Weighted cluster bounds for the Kondo–Heisenberg model on the trimerized chain at n = 1

Spin-½ electrons move on an infinite one-dimensional lattice with sites A, B and C in each cell. Each site i also has a localized spin ½, labelled i′. Each cell's bonds, with the far end's cell offset in brackets, are of two types:
  α (in trimers): A–B, B–C, with t = 1, J′ = 2
  β (between trimers): C–A(1), with t = 0.3, J′ = 0.18
Each site has two bonds.

  H = Σ_bonds [−t T_ij + J′ S_i′·S_j′] + Σ_sites J_K S_i·S_i′,

with T_ij = Σ_σ (c†_iσ c_jσ + h.c.) and S_i the spin at i. Here J_K = 1. There is n = 1 electron per site, and e is the ground-state energy per site. How well do clusters of 2 to 5 sites bound e from below?

Bounds are rounded outwards (lower ones down, upper ones up), and levels are rounded down unless marked “about”. Gaps and percentages come from the printed numbers.

Single bonds. Sharing each site's terms equally among its bonds writes H as a sum of two-site operators h.
  α, 2 per cell (1 = A, 2 = B): h = −T_12 + 2 S_1′·S_2′ + 0.5(S_1·S_1′ + S_2·S_2′). With N = 0 to 4 electrons the lowest levels are −1.5, −0.625 − 0.25√57 ≥ −2.5125, −3.5268, −0.625 − 0.25√57 ≥ −2.5125 and −1.5.
  β, 1 per cell (1 = C, 2 = A): h = −0.3 T_12 + 0.18 S_1′·S_2′ + 0.5(S_1·S_1′ + S_2·S_2′). The levels are −0.135, −0.17 − 0.01√1591 ≥ −0.5689, −0.9524, −0.17 − 0.01√1591 ≥ −0.5689 and −0.135.
The minima add, so e ≥ [2 × (−3.5268) − 0.9524]/3 ≥ −2.6687.

Upper bounds come from trial states. Uncorrelated sites, filled at random so as to minimize just the on-site terms, have energy −0.75. A Fermi sea among frozen local spins (hardly any net spin) gives e ≤ −1.4264. Matrix-product states of bond dimension 16, 40 and 100 give e ≤ −1.8395, −1.8416 and −1.8418. A gap is the distance from a lower bound to −1.8418, relative to the energy −0.75 + 1.8418 = 1.0918 gained over the uncorrelated sites.

Anderson's clusters. Averaging a ground state over the lattice's symmetries keeps its energy and gives equivalent terms equal means. The equivalent sites are A ~ C. So if a cluster operator h has the same total coefficient, for each type of term, as one cell of H, then 3e = ⟨h⟩, which is at least the lowest level λ of h over all sectors of particle number and Sᶻ. Particle–hole symmetry makes a chemical potential unnecessary. A cluster's means refer to the lowest state of h, or to a mixture if there are several. The table gives the lower bound on e when each total is shared equally, and when the shares are optimized. Sites are named by position, so B1 is site B of cell 1.
row | sites | bonds | largest sector | equal weights | optimized | gap | seconds
(a) | B0 C0 A1 | 1α 1β | 56 | −2.6125 | −2.3913 | 50% | <0.1
(b) | B0 C0 A1 B1 | 2α 1β | 346 | −2.3912 | −2.3912 | 50% | <0.1
(c) | A0 B0 C0 A1 B1 | 3α 1β | 2252 | −2.0321 | −1.8597 | 1.6% | 3

Number the sites as listed, from 1. Row (a) has bonds α 12, β 23. In its certificate, h is the sum over rows of the coefficient times the average of the operators.
operators | equal share | mean at equal shares (uncertified) | optimized coefficient, rounded
S_i·S_i′ on A and C, total 2:
  S_2·S_2′ | 1/2 | −0.06 | 2
  S_3·S_3′ | 1/2 | −0.74 | 0
The terms that leave no choice add −2 T_12 − 0.3 T_23 + S_1·S_1′ + 4 S_1′·S_2′ + 0.18 S_2′·S_3′.
With 0, 1, 2, … electrons the lowest levels are about −3.00, −5.10, −7.174, −7.174, −7.174, −5.10, −3.00. The proved minimum gives e ≥ −7.1741/3 ≥ −2.3914. A separate certificate, not shown, has less rounded coefficients, and its own minimum over all particle numbers gives −2.3913. Equal weights let ⟨S_2·S_2′⟩ exceed ⟨S_3·S_3′⟩ by 0.68, and the optimum brings both to about −0.09.

Reweighting (a) gains 0.2212, or 29% of its gap at equal weights.

The gap 0.5495 of (a) splits among the terms of H by the difference of their uncertified means:
term | coefficient per site | mean in the bound | in the best trial state | part of the gap
T_ij on α bonds | −2/3 | 1.94033 | 1.35741 | 0.3886
T_ij on β bonds | −0.1 | 0.28453 | 0.36697 | −0.0082
S_i·S_i′ on A and C | 2/3 | −0.09413 | −0.33179 | −0.1584
S_i·S_i′ on B | 1/3 | −0.09412 | −0.09801 | −0.0013
S_i′·S_j′ on α bonds | 4/3 | −0.73054 | −0.48248 | 0.3307
S_i′·S_j′ on β bonds | 0.06 | −0.01764 | −0.04999 | −0.0019

Result: −1.8597 ≤ e ≤ −1.8418, a gap of 1.6%. The lower bound comes from row (c), by a separate certificate that is not shown. The best mean-field energy found, −1.4264, is too high by 0.4154 to 0.4333.